A four-state model of the spatial extent of SH⁻, bounded by hand

SH⁻ has a bond of 1.35 Å, with z pointing from S to H. Take the Coulomb Hamiltonian Ĥ of 8 electrons (10 more are frozen) in 7 orbitals: 4σ² 5σ² 2π⁴ of Hartree–Fock (RHF) in aug-cc-pVDZ, and the span of their 3 most occupied MP2 natural virtuals. A is the spatial extent, Σr² over the 8 active electrons, about the centre of nuclear charge (in a₀²).

Keep only the RHF determinant Φ and the normalized parts 2π² → 3π² of ĤΦ, 2π → 3π of AΦ and 5σ 2π → 6σ 3π of ĤΦ. In that order, rounding defines a finite model. With rows separated by semicolons, the energy above Φ's, in 0.01 Eh, is
H = [0, 14, 0, 15; 14, 122, 2, 15; 0, 2, 67, 1; 15, 15, 1, 131],
and A = 48.767 + 0.1B, with
B = [0, 0, 106, 0; 0, 90, 126, 0; 106, 126, 45, 23; 0, 0, 23, 41].
Enclose ⟨B⟩ in the lowest eigenvector ψ of H, whose eigenvalue is E₀. Bounds are rounded outwards.

The bounds on s² and 2sΔ, and the second proof's energy U, are rounded up before they are used. Widths and the percentage come from the printed numbers.

Without its first row and column, H has Gershgorin discs that start at 122 − 2 − 15 = 105, 67 − 2 − 1 = 64 and 131 − 15 − 1 = 115. By interlacing, its second eigenvalue is at least β = 64. The discs of B give −210 ≤ B ≤ 300. A trial vector with mean energy U and variance σ² is within an angle of ψ whose sine s obeys s² ≤ σ²/(σ² + (β − U)²). If B has mean b and variance Δ² in it, splitting ψ along and across it gives b − 2sΔ − s²(b + 210) ≤ ⟨B⟩ ≤ b + 2sΔ + s²(300 − b).

Φ itself has U = b = 0, σ² = 14² + 15² = 421 and Δ² = 106² = 11236. So s² ≤ 421/(421 + 64²) ≈ 0.0933, 2sΔ ≤ 64.8, and ⟨B⟩ lies in [−85, 93].

First-order perturbation theory gives (1, −14/122, 0/67, −15/131), and 20 times that rounds to v = (20, −2, 0, −2). Then v·v = 408, Hv = (−58, 6, −6, 8) and Bv = (0, −180, 1822, −82), so U = −1188/408 ≈ −2.911765, σ² = 3500/408 − U² ≈ 0.10006, b = 524/408 ≈ 1.284 and Δ² = 3358808/408 − b² ≈ 8231. So s² ≤ 0.10006/(0.10006 + 66.912²) ≈ 2.24×10⁻⁵, 2sΔ ≤ 0.859, and ⟨B⟩ lies in [0.4, 2.2].

Correcting each entry but the first by its residual over H_ii − U gives (20, −2 − 0.2/124.9, 6/69.9, −2 − 2.2/133.9), and 25 times that rounds to v = (500, −50, 2, −50). Then v·v = 255004, Hv = (−1450, 154, −16, 202) and Bv = (212, −4248, 45640, −2004), so U = −742832/255004 ≈ −2.9130210, σ² = 2167276/255004 − U² ≈ 0.013297, b = 509880/255004 ≈ 1.999 and Δ² = 2105116064/255004 − b² ≈ 8251. So s² ≤ 0.013297/(0.013297 + 66.913²) ≈ 2.97×10⁻⁶, 2sΔ ≤ 0.314, and ⟨B⟩ lies in [1.68, 2.32].

A second proof needs no gap. If H + λB − L is positive, its mean in ψ gives λ⟨B⟩ ≥ L − E₀ ≥ L − U, with U = −2.91302 from the last v. Each L is just under the lowest eigenvalue of H + λB, found numerically, at the best of 12 round λ of each sign. For λ = 0.001 and L = −2.91119 that matrix is [2.91119, 14, 0.106, 15; 14, 125.00119, 2.126, 15; 0.106, 2.126, 69.95619, 1.023; 15, 15, 1.023, 133.95219]. Eliminating from the last row up, exactly but shown rounded, leaves [1.231486, 12.320296, −0.008556; 12.320296, 123.321486, 2.011444; −0.008556, 2.011444, 69.948377], then [1.231485, 12.320542; 12.320542, 123.263645], and finally 1.231485 − 12.320542²/123.263645 ≈ 1×10⁻⁵. All pivots are positive, so ⟨B⟩ ≥ (−2.91119 + 2.91302)/0.001 = 1.83.

For λ = −0.001 and L = −2.91531 that matrix is [2.91531, 14, −0.106, 15; 14, 124.82531, 1.874, 15; −0.106, 1.874, 69.87031, 0.977; 15, 15, 0.977, 133.87431]. Eliminating from the last row up, exactly but shown rounded, leaves [1.234629, 12.319319, −0.215468; 12.319319, 123.144629, 1.764532; −0.215468, 1.764532, 69.86318], then [1.233965, 12.324761; 12.324761, 123.100062], and finally 1.233965 − 12.324761²/123.100062 ≈ 1×10⁻⁵. All pivots are positive, so ⟨B⟩ ≤ (−2.91531 + 2.91302)/(−0.001) = 2.29.

The second proof's interval is 1.1 times narrower than the overlap of the first's intervals. Together they put ⟨B⟩ in [1.83, 2.2], and this model's ⟨A⟩ in [48.95, 48.987] a₀². Diagonalization (uncertified) gives E₀ = −2.91312, a second eigenvalue of 66.9 against β = 64, and ⟨B⟩ = 2.061, of whose size the width is 18%. With all ¹A₁ states of these orbitals, ⟨A⟩ would be 49.05; the bounds cover neither the truncation nor the rounding.